A particle in a wavy disc with the harmonic 5

A hard wall follows (0.6ρ cos t, ρ sin t), with ρ = 1 + 0.05 cos 5t. Bound the lowest eigenvalue λ of the continuum −∇² inside.

Bounds, including those on the sums u and v, are rounded outwards (lower ones down, upper ones up). Percentages come from the printed bounds.

The area is 0.60075π, so Faber–Krahn gives λ ≥ 9.626. In polar coordinates, these two sums solve −∇²ψ = k²ψ exactly, for k = 3.28 and 3.34:

u = J₀(3.28r) + 0.03 J₁(3.28r) cos θ − 0.69 J₂(3.28r) cos 2θ + 0.3 J₃(3.28r) cos 3θ + 0.07 J₄(3.28r) cos 4θ + 2.4 J₅(3.28r) cos 5θ
v = J₀(3.34r) + 0.03 J₁(3.34r) cos θ − 0.67 J₂(3.34r) cos 2θ + 0.3 J₃(3.34r) cos 3θ + 0.06 J₄(3.34r) cos 4θ + 2 J₅(3.34r) cos 5θ

Along the part of the wall that symmetry doesn't repeat, with each term rounded to three decimals and left out if that gives zero:

t | r, θ | u on the wall | v on the wall
0° | 0.630, 0.0° | 0.186 + 0.017 − 0.254 + 0.042 + 0.003 + 0.020 = 0.014 | 0.164 + 0.017 − 0.252 + 0.044 + 0.002 + 0.018 = −0.007
15° | 0.643, 24.1° | 0.162 + 0.016 − 0.173 + 0.013 − 0.011 = 0.007 | 0.140 + 0.015 − 0.172 + 0.014 − 0.010 = −0.013
30° | 0.690, 43.9° | 0.076 + 0.012 − 0.011 − 0.035 − 0.004 − 0.023 = 0.015 | 0.053 + 0.012 − 0.011 − 0.036 − 0.003 − 0.021 = −0.006
45° | 0.795, 59.0° | −0.101 + 0.007 + 0.149 − 0.071 − 0.003 + 0.024 = 0.005 | −0.123 + 0.007 + 0.147 − 0.074 − 0.003 + 0.022 = −0.024
60° | 0.939, 70.9° | −0.286 + 0.003 + 0.264 − 0.082 + 0.002 + 0.115 = 0.016 | −0.303 + 0.003 + 0.256 − 0.084 + 0.002 + 0.103 = −0.023
75° | 1.026, 80.9° | −0.358 + 0.001 + 0.310 − 0.051 + 0.010 + 0.118 = 0.030 | −0.369 + 0.001 + 0.297 − 0.052 + 0.009 + 0.106 = −0.008
90° | 1.000, 90.0° | −0.340 + 0.331 + 0.012 = 0.003 | −0.353 + 0.318 + 0.011 = −0.024
105° | 0.931, 99.1° | −0.278 − 0.002 + 0.319 + 0.044 + 0.008 − 0.080 = 0.011 | −0.295 − 0.001 + 0.309 + 0.045 + 0.007 − 0.072 = −0.007
120° | 0.894, 109.1° | −0.236 − 0.004 + 0.263 + 0.075 + 0.002 − 0.093 = 0.007 | −0.255 − 0.003 + 0.256 + 0.077 + 0.002 − 0.084 = −0.007
135° | 0.854, 121.0° | −0.185 − 0.006 + 0.155 + 0.082 − 0.004 − 0.033 = 0.009 | −0.206 − 0.006 + 0.152 + 0.085 − 0.004 − 0.030 = −0.009
150° | 0.752, 136.1° | −0.032 − 0.011 − 0.012 + 0.042 − 0.005 + 0.034 = 0.016 | −0.055 − 0.011 − 0.012 + 0.044 − 0.004 + 0.031 = −0.007
165° | 0.627, 155.9° | 0.192 − 0.016 − 0.168 − 0.013 + 0.010 = 0.005 | 0.171 − 0.016 − 0.167 − 0.013 + 0.009 = −0.016
180° | 0.570, 180.0° | 0.299 − 0.017 − 0.223 − 0.033 + 0.002 − 0.012 = 0.016 | 0.280 − 0.017 − 0.222 − 0.034 + 0.002 − 0.011 = −0.002

A fine grid with a bound on the second derivative proves u ≥ 0.0018 and v ≤ −0.0020 on the whole wall. As v(0) = 1, a nodal domain of v lies inside, so λ ≤ 3.34² = 11.1556. If u were negative somewhere inside, that nodal domain would have the level 3.28², and so by Faber–Krahn an area of at least 0.5375π. For r ≤ 0.3, |Jₘ(x)| ≤ (x/2)ᵐ/m! gives u ≥ J₀(0.984) − 0.105 > 0. The remaining area 0.51075π is too small. So u is positive, and by Barta λ ≥ 3.28² = 10.7584. Linear programs for the coefficients, which must leave a margin for the gaps in the grid, give:

highest order | lower | upper | gap/upper | time
0 | 5.4 | 17.9 | 70% | 0.1 s
1 | 5.7 | 16.1 | 65% | 0.4 s
2 | 9.8 | 12.1 | 19% | 0.4 s
4 | 10.0 | 11.8 | 15% | 0.4 s
7 | 10.83 | 11.06 | 2.1% | 0.7 s
11 | 10.922 | 10.972 | 0.46% | 0.8 s
17 | 10.939 | 10.955 | 0.15% | 1.3 s

The best lower bound, 10.939, beats Faber–Krahn by 14%.